The saturation field of the spin-1 XX comb with single-ion anisotropy

Each cell n ∈ ℤ has spins aₙ and bₙ of length 1 (ħ = 1), and

H = H₀ − h Sᶻ_total, with H₀ = Σₙ [−(aˣₙaˣₙ₊₁ + aʸₙaʸₙ₊₁) + 0.5 (aˣₙbˣₙ + aʸₙbʸₙ) + (aᶻₙ)² + (bᶻₙ)²].

Bracket h_sat, the least h at which the polarized state is a ground state.

Upper bounds are rounded up.

The polarized state has ⟨H₀⟩ = 2 per cell. A magnon (one spin lowered by a step) of momentum k costs an eigenvalue of h + T, where the Hermitian matrix T has

T_aa = −1 − 2 cos k, T_bb = −1, T_ab = 0.5.

With u = cos k, det(h + T) = h² − 2uh − 2h + 2u + 0.75. This is h² − 4h + 2.75 at k = 0 and h² − 1.25 at k = π. Over all k, the largest root in h occurs at k = 0. Below it a magnon lowers the energy, so h_sat ≥ h₁ = (4 + √5)/2 ≈ 3.11803.

For each spin let ν = s − Sᶻ and β = S⁺/√(2s). Then, summing the quadratic form over sites, H = const + β†(h + T)β + V, with

V = Σₙ [(h + 1) ν(aₙ)(ν(aₙ) − 1)/2 + (h + 1) ν(bₙ)(ν(bₙ) − 1)/2].

Every part is nonnegative at h₁, so h_sat = h₁ exactly.

For comparison, H is the sum of the translates of

K = −(aˣ₁aˣ₂ + aʸ₁aʸ₂) + (1/2) [aˣ₁bˣ₁ + aʸ₁bʸ₁ + (aᶻ₁)² + (aᶻ₂)²] + (bᶻ₁)² − h[(1/2) (aᶻ₁ + aᶻ₂) + bᶻ₁],

whose polarized state lies below all its states with 1, 2, 3 and 4 magnons beyond h ≈ 3.12132, 2.239, 1.641 and 1.090 respectively (no larger number needs more than the highest of these), so h_sat ≤ 3.1214. Adding to K the best terms that cancel between translates gives 3.11804.

With coupling g on (aᶻₙ)² + (bᶻₙ)², the cluster b₁…b₃ confirms each h₁ as h_sat to 0.00001:

g | h₁ | reached at
−1 | √5/2 ≈ 1.1180 | k = 0
0.25 | (5 + 2√5)/4 ≈ 2.3680 | k = 0
0.5 | (3 + √5)/2 ≈ 2.6180 | k = 0
1.5 | (5 + √5)/2 ≈ 3.6180 | k = 0
2 | (6 + √5)/2 ≈ 4.1180 | k = 0
3 | (8 + √5)/2 ≈ 5.1180 | k = 0